Lower bounds from spin-reflection positivity for an 11-site piece of the triangular lattice in the attractive Hubbard model

The sites, with one orbital each, lie on a triangular grid:

   1
 2   3   4   5
   6   7   8   9
        10  11

The 20 nearest-neighbour bonds are 1–2–3–4–5, 6–7–8–9, 10–11, 1–3, 2–6, 3–6, 3–7, 4–7, 4–8, 5–8, 5–9, 7–10, 8–10, 8–11 and 9–11. The Hamiltonian is H = −t Σ hᵢⱼ + U Σ nᵢ↑nᵢ↓, where hᵢⱼ = Σσ (c†ᵢσ cⱼσ + h.c.) hops along a bond. Here t = 1 and U = −1, so energies are in units of t.

E(N) is the lowest energy of this finite lattice model with N electrons. We certify E(6) and its even neighbours.

Bounds are rounded outwards (lower ones down, upper ones up), unless marked ≈. Differences and percentages come from the printed numbers.

Every multiplet of 6 electrons has a state with three of each spin. Its amplitudes form a 165×165 matrix W, indexed by the up and down occupations a and b. H acts as L(W) = TW + WT + D∘W, where T is the one-body operator for three spinless fermions, ∘ multiplies entries and D(a, b) = −a·b. So D is minus a Gram matrix.

Replacing a Hermitian W by |W| can't raise that term and changes no other, so some lowest state has W₀ ⪰ 0 (Lieb). If W ≻ 0 and L(W) ⪰ eW, then E(6) tr(W₀W) = tr(W₀L(W)) ≥ e tr(W₀W). This matrix form of Barta's bound needs only 165×165 factorizations for 27,225 amplitudes. The one-electron levels are −3.991, −2.728, −1.043, −1, −0.054, 0.702, 1, 1.376, 1.573, 2 and 2.164. W = 1 has L(W) = 2T − 3, so the lowest three give e ≈ 2×(−7.762) − 3 = −18.524. The best determinant found gives −16.44107 and a converged Lanczos vector −16.55030. Errors below are measured from the latter, as shares of the correlation energy between the two, 0.10923.

The matrix exp(−βT) is a number-projected BCS state, and multiplying its entries by exp(−gD), a Gutzwiller factor, keeps it positive. With tr W² = 1 and δ = 10⁻⁷ added to the diagonal, the largest e and the Rayleigh quotient bracket E(6) (a dash is below −100):

β | g = 0 | g = 0.05 | g = 0.1 | g = 0.2 | g = 0.3
0.3 | [−17.20, −12.2] | [−17.23, −12.0] | [−17.27, −11.7] | [−17.33, −11.1] | [−17.40, −10.6]
0.5 | [−16.88, −14.9] | [−16.91, −14.7] | [−16.94, −14.6] | [−17.01, −14.1] | [−17.08, −13.6]
0.7 | [−25.2, −15.92] | [−16.77, −15.85] | [−16.78, −15.75] | [−16.84, −15.4] | [−16.91, −15.1]
1.5 | [–, −16.451] | [−38, −16.483] | [−19.1, −16.495] | [−16.67, −16.452] | [−16.74, −16.31]
3 | [–, −16.452] | [−56, −16.498] | [−50, −16.524] | [−54, −16.513] | [−56, −16.41]
10 | [–, −16.453] | [–, −16.500] | [–, −16.527] | [–, −16.518] | [−99, −16.42]

The best lower bound here, at β = 1.5 and g = 0.2, errs by 110%, and the best upper bound, at β = 10 and g = 0.1, by 21%. The latter state's own lower bound is worse than that of W = 1. Lanczos vectors grown from W = 1 needn't be positive, so δ is tuned for their lower bounds.

steps | least eigenvalue of W | δ | E(6) ≥ | error | E(6) ≤ | error
4 | −0.04 | 0.1 | −17.12 | 522% | −14.929 | >1000%
8 | −0.006 | 0.03 | −16.67 | 110% | −16.490 | 55%
12 | −7×10⁻⁴ | 0.01 | −16.622 | 66% | −16.538 | 11%
16 | −8×10⁻⁴ | 0.03 | −16.74 | 174% | −16.5432 | 6.5%
24 | −2×10⁻⁴ | 0.003 | −16.587 | 34% | −16.55018 | 0.11%
32 | −5×10⁻⁵ | 0.001 | −16.5580 | 7.0% | −16.55028 | 0.018%

After 81 Lanczos steps, W's eigenvalues begin 0.886, 0.448, 0.068, 0.052 and 0.045. With δ = 10⁻⁷ it proves −16.55031 ≤ E(6) ≤ −16.55030, in 0.08 s. Other sectors go the same way.

N | size of W | free electrons | E(N) ≥ | E(N) ≤ | E(N) − E(N − 2)
2 | 11 | −7.982 | −8.1253 | −8.1252 | –
4 | 55 | −13.438 | −13.8958 | −13.8957 | [−5.7706, −5.7704]
6 | 165 | −15.524 | −16.5504 | −16.5503 | [−2.6547, −2.6545]
8 | 330 | −17.524 | −19.1517 | −19.1516 | [−2.6014, −2.6012]
10 | 462 | −17.632 | −20.1575 | −20.1574 | [−1.0059, −1.0057]

So at N = 6 the next pair costs 0.0531 to 0.0535 more than the last, against 0.086 for free electrons.